Moment hierarchy for the transverse-field Ising antiferromagnet on the line graph of the tungsten carbide net, J = (1, 1, 1), h = 1.2

Spins 1/2 with Pauli matrices X, Y, Z sit on the infinite line graph of the tungsten carbide net (a site on each of its bonds, with two sites joined if those bonds meet). Its 3D cell has six sites (A1 to A6), and A2(0,0,1) is A2 shifted by (0,0,1) cells. Each cell's 30 bonds form three symmetry classes:
class 1, J₁ = 1: A1–A2, A1–A2(0,0,1), A3–A5, A3–A5(0,0,−1), A4–A6, A4–A6(0,0,−1) (making chains)
class 2, J₂ = 1: A1–A3, A1–A3(1,0,1), A1–A4, A1–A4(1,1,1), A2–A5, A2–A5(1,0,−1), A2–A6, A2–A6(1,1,−1), A3–A6, A3–A6(0,1,−1), A4–A5, A4–A5(0,−1,−1) (making a connected net)
class 3, J₃ = 1: A1–A5, A1–A5(1,0,0), A1–A6, A1–A6(1,1,0), A2–A3, A2–A3(1,0,0), A2–A4, A2–A4(1,1,0), A3–A4, A3–A4(0,1,0), A5–A6, A5–A6(0,1,0) (making sheets)
H = Σ J ZᵢZⱼ − h Σ Xᵢ counts each bond once, with h = 1.2. Bound the ground-state energy per site, e.

Bounds and proved ranges are rounded outwards (lower ends down, upper ends up). Gaps and percentages come from the printed numbers.

Let z₁, z₂, z₃ be the means of ⟨ZZ⟩ over each class and x that of ⟨X⟩ over the sites. Then e = z₁ + 2z₂ + 2z₃ − 1.2 x. Squares give a first bound. Products are symmetrized, so that anticommuting strings cancel, and a string outside H is bounded by ±1.
Call A1 site 0 and A2, A2(0,0,1), A3, A4, A3(1,0,1), A4(1,1,1), A5, A6, A5(1,0,0), A6(1,1,0) sites 1 to 10, with T₁ = Z₀Z₁+Z₀Z₂, T₂ = Z₀Z₃+Z₀Z₄+Z₀Z₅+Z₀Z₆, T₃ = Z₀Z₇+Z₀Z₈+Z₀Z₉+Z₀Z₁₀ and T₄ = X₀. For V = −2.23 − 0.32 T₁ − 0.32 T₂ − 0.32 T₃ + T₄,
  0 ≤ V² = 4.9729 + 1.4272 T₁ + 1.4272 T₂ + 1.4272 T₃ − 4.46 T₄ + 0.1024 T₁² + 0.2048 T₁T₂ + 0.2048 T₁T₃ − 0.64 T₁T₄ + 0.1024 T₂² + 0.2048 T₂T₃ − 0.64 T₂T₄ + 0.1024 T₃² − 0.64 T₃T₄ + T₄².
On average T₁ = 2z₁, T₂ = 4z₂, T₃ = 4z₃, T₄ = x, T₁² ≤ 4, T₁T₂ ≤ 4 + 4z₃, T₁T₃ ≤ 4 + 4z₂, T₁T₄ = 0, T₂² ≤ 12 + 4z₃, T₂T₃ ≤ 8 + 4z₁ + 4z₂, T₂T₄ = 0, T₃² ≤ 12 + 4z₃, T₃T₄ = 0 and T₄² = 1, so 3.6736 z₁ + 7.3472 z₂ + 7.3472 z₃ − 4.46 x ≥ −12.1169.
Multiplying by 0.2722 gives e ≥ −3.29823 + R, with the remainder R = 0.00005 z₁ + 0.0001 z₂ + 0.0001 z₃ + 0.01402 x (rounded away from zero). Since z₁ ≥ −1, z₂ ≥ −1, z₃ ≥ −1 and x ≥ −1, R ≥ −0.01427. So e ≥ −3.3125.

Any state bounds e from above. These repeat a unit along the given cell vectors, perhaps with commuting or disjoint gates on top, so that interval arithmetic can evaluate them on the infinite lattice.
optimized unit | repeated by | e ≤
six unentangled spins | (1,0,0) (0,1,0) (0,0,1) | −1.36 + 10⁻⁶
six spins with 30 commuting gates exp(−iθSᶻSᶻ), one a bond, in local axes | (1,0,0) (0,1,0) (0,0,1) | −1.5876
one 12-site cluster | (1,0,0) (0,1,0) (0,0,2) | −1.4699
two 12-site clusters joined by six 4-site gates | (2,2,0) (1,0,1) (0,1,1) | −1.5678

The matrix ⟨P†Q⟩ over any list of operators is positive semidefinite in every state. A ground state averaged over symmetries keeps its energy, so entries can be equated under translations and 24 point operations, and many vanish or coincide by spin symmetries and time reversal. Optimizing over the remaining entries, or moments, is a semidefinite program, whose dual certificate is verified in interval arithmetic. The list is centred on A1, with 1 included, and reach is the sum of an operator's sites' distances from the centre, in bonds. For example, with A1, A2, A3, A5 as sites 0 to 3, the matrix's real part includes
P \ Q | Z₀ | Z₁ | Z₂ | Z₃ | iY₀
Z₀ | 1 | z₁ | z₂ | z₃ | x
Z₁ | z₁ | 1 | z₃ | z₂ | 0
Z₂ | z₂ | z₃ | 1 | z₁ | 0
Z₃ | z₃ | z₂ | z₁ | 1 | 0
iY₀ | x | 0 | 0 | 0 | 1

rung | operators added (how many) | moments | e ≥ | relative gap to −1.5876 | uncertified z₁, z₂, z₃, x | seconds
1 | X, Y, Z to reach 1 (33); H's own bond strings to reach 1 (10) | 56 | −1.6766 | 5.6% | −0.14, −0.14, −0.14, 0.81 | <0.1
2 | X, Y, Z to reach 2 (171); H's own bond strings to reach 2 (30) | 436 | −1.6635 | 4.8% | −0.14, −0.14, −0.14, 0.81 | 0.2
3 | other Pauli strings on bonds to reach 1 (80) | 1009 | −1.6406 | 3.3% | −0.14, −0.13, −0.13, 0.82 | 0.6
4 | X, Y, Z to reach 3 (531); other Pauli strings on bonds to reach 2 (240) | 4273 | −1.6347 | 3.0% | −0.13, −0.13, −0.13, 0.83 | 41

Starting from rung 3's −1.6406, each group of operators is either dropped or extended by one shell, and the extensions' gains were used to choose rung 4:
operators | e ≥ if dropped | next reach (how many) | moments | e ≥ if extended
X, Y, Z | −1.6780 | 3 (531) | 2688 | −1.6393
H's own bond strings | −1.6406 | 3 (80) | 1569 | −1.6403
other Pauli strings on bonds | −1.6635 | 2 (240) | 2412 | −1.6359
Dropping X, Y, Z costs most, 0.0374 or 71% of that rung's gap. Of the extensions that were run, that of other Pauli strings on bonds gains most, 0.0047 or 8.9% of that rung's gap.

Rung 4 raises the −3.3125 worked out above to −1.6347, with a separate certificate that isn't printed. So −1.6347 ≤ e ≤ −1.5876, which is 0.2276 to 0.2747 below the unentangled state's −1.36. Minimizing and maximizing a mean under rung 3 and e ≤ −1.5876 bounds it too.
symmetry-averaged mean | rung 4, uncertified | best trial state | proved range
z₁ | −0.133 | −0.107 | −0.448 to 0.224
z₂ | −0.126 | −0.107 | −0.360 to 0.082
z₃ | −0.129 | −0.107 | not run
x | 0.826 | 0.876 | 0.660 to 0.928
ZZ on A1–A3(1,0,0) (2 steps) | 0.037 | not run | −0.237 to 0.256
ZZ on A1–A5(0,−1,0) (2 steps) | 0.016 | not run | −0.223 to 0.353
ZZ on A1–A1(0,1,0) (3 steps) | −0.012 | not run | −0.513 to 0.491
ZZ on A1–A2(0,1,0) (3 steps) | −0.007 | not run | not run

At other values of h, rung 3 and a state with commuting gates, its repeating unit and angles chosen afresh for each row, give these bounds, beside the rung's uncertified means:
h | e ≥ | e ≤ | relative gap | z₁ | z₂ | z₃ | x | ZZ on A1–A3(1,0,0)
0.45 | −1.1048 | −1.0531 | 4.9% | −0.18 | −0.17 | −0.18 | 0.52 | 0.05
0.7 | −1.2581 | −1.1403 | 10% | −0.16 | −0.15 | −0.16 | 0.69 | 0.04
0.95 | −1.4411 | −1.3716 | 5.1% | −0.15 | −0.14 | −0.14 | 0.77 | 0.04
1.45 | −1.8507 | −1.8089 | 2.3% | −0.13 | −0.12 | −0.12 | 0.86 | 0.03
1.7 | −2.0681 | −2.0343 | 1.7% | −0.12 | −0.11 | −0.11 | 0.88 | 0.03
2.2 | −2.5175 | −2.4943 | 0.93% | −0.10 | −0.10 | −0.10 | 0.91 | 0.02